Grand potential of free fermions on a three-dimensional net with coordination 4 and 6 at T = 1/4

The infinite net has sites A, B, C and D in each cell (r₁,r₂,r₃). The bonds are A–A(0,1,0), A–B, A–D(−1,0,0), B–B(0,0,1), B–C, C–C(0,1,0), C–C(0,0,1), C–D, D–D(0,1,0), D–D(0,0,1) and their translates, where a bare letter means cell 0. Spinless fermions hop with the one-particle matrix h, whose elements are −1 on every bond, at zero chemical potential. With Boltzmann's constant 1, bound W = −T ln 2 − Ω, where Ω is the grand potential per site.

Bounds are rounded outwards (lower ones down, upper ones up), and the gaps between them come from the printed numbers.

Over h's eigenvalues ε, Ω = ⟨ε⟩/2 − T⟨ln 2cosh(ε/2T)⟩. So W is the mean of g(x) = (1/4) ln cosh(2√x) over the spectrum of x = h². As a sum of T ln(1 + x/ν²) over Matsubara frequencies ν, g has derivatives of alternating sign. The absolute entries of h map the site weights (1, 1, 2, 2) to (5, 5, 11, 11), at most 11/2 times as much, so x ≤ 121/4.

Summing the squares in a row of hᵏ gives the diagonal of h²ᵏ.
At A and B, h²: 4×1² = 4; h⁴: 4² + 2×2² + 10×1² = 34; h⁶: 11² + 2×8² + 7² + 8×3² + 8×2² + 14×1² = 416; h⁸: 34² + 2×31² + 3×22² + 16² + 2×13² + 4×12² + 4×8² + 10×6² + 4×5² + 6×4² + 14×3² + 2×2² + 18×1² = 6664.
At C and D, h²: 6×1² = 6; h⁴: 6² + 10×2² + 8×1² = 84; h⁶: 3×15² + 2×14² + 11² + 4×6² + 20×3² + 6×2² + 8×1² = 1544; h⁸: 84² + 4×47² + 4×44² + 2×31² + 2×28² + 2×25² + 3×22² + 16² + 8×12² + 4×8² + 10×6² + 4×5² + 18×4² + 14×3² + 8×1² = 32374.

For k = 0, 1, …, the moments mₖ = ⟨xᵏ⟩ begin 1, 5, 59, 980, 19519, 429980, 10047848, 243703458. The means of (121/4 − x)xᵏ begin 101/4, 369/4, 3219/4, 10126, 641879/4, 2959047.

A Gauss, Radau or Lobatto rule replaces the spectrum by a few weighted nodes with the same moments up to order K, fixing none, one or both ends of x's range as nodes. The others are the roots of a polynomial that is orthogonal under the weight which vanishes at those ends. The rule integrates a Hermite interpolant of g, whose remainder has one sign, so rules with a node at 0 give lower bounds and the others upper bounds.
K = 1: Lobatto gives (101/121) g(0) + (20/121) g(121/4), so W ≥ 0.425.
   Gauss gives g(5), so W ≤ 0.945.
K = 2: Radau gives (34/59) g(0) + (25/59) g(59/5), so W ≥ 0.654.
   Radau gives 0.9494 g(369/101) + 0.05063 g(121/4) ≈ 0.7429 + 0.1305, so W ≤ 0.874.
K = 3: Lobatto gives 0.48513 g(0) + 0.49125 g(1073/123) + 0.023622 g(121/4) ≈ 0 + 0.640 + 0.061, so W ≥ 0.701.
   Gauss, from the roots of 34x² − 685x + 1419, gives 0.8282 g(2.344) + 0.1718 g(17.80) ≈ 0.491 + 0.333, so W ≤ 0.824.
K = 4: Radau, from the roots of 33x² − 925x + 4447, gives 0.3978 g(0) + 0.5201 g(6.162) + 0.08207 g(21.87) ≈ 0 + 0.555 + 0.178, so W ≥ 0.733.
   Radau, from the roots of 188958x² − 2903093x + 4584015, gives 0.74666 g(1.787) + 0.23977 g(13.58) + 0.013572 g(121/4) ≈ 0.371 + 0.400 + 0.035, so W ≤ 0.806.
K = 5: Lobatto, from the roots of 916803x² − 21294195x + 85126897, gives 0.3584 g(0) + 0.5174 g(5.131) + 0.1162 g(18.10) + 0.008001 g(121/4) ≈ 0 + 0.496 + 0.227 + 0.021, so W ≥ 0.744.
   Gauss, from the roots of 76067x³ − 2639425x² + 20470078x − 21169975, gives 0.6345 g(1.219) + 0.3140 g(9.534) + 0.05147 g(23.95) ≈ 0.2422 + 0.4304 + 0.1170, so W ≤ 0.790.

Gaps are relative to the last row's midpoint, W ≈ 0.769, and some odd K are skipped.
K | W ≥ | W ≤ | gap/W
6 | 0.754 | 0.784 | 3.9%
7 | 0.758 | 0.779 | 2.7%
8 | 0.762 | 0.776 | 1.8%
10 | 0.7661 | 0.7722 | 0.79%
12 | 0.7676 | 0.7706 | 0.39%
14 | 0.7684 | 0.7699 | 0.20%
These rules and 14 exact moments took 0.5 s. The high-temperature series begins 5/2 − 59/3 + 3136/9 − 2654584/315 ≈ −8096, with growing terms. Over a range of T, K = 8 gives:
T | W ≥ | W ≤
1 | 0.463630 | 0.463648
1/2 | 0.6415 | 0.6431
1/4 | 0.762 | 0.776
1/8 | 0.827 | 0.858
1/16 | 0.859 | 0.901

The derivatives of ½√x tanh(√x/2T) and of √x alternate too. At K = 14, the first gives the energy −0.9141 ≤ ⟨H − μN⟩ ≤ −0.9073 per site, hence for the entropy s = (⟨H − μN⟩ − Ω)/T, 0.110 ≤ s ≤ 0.144. The second gives −0.934 ≤ Ω ≤ −0.912 at T = 0.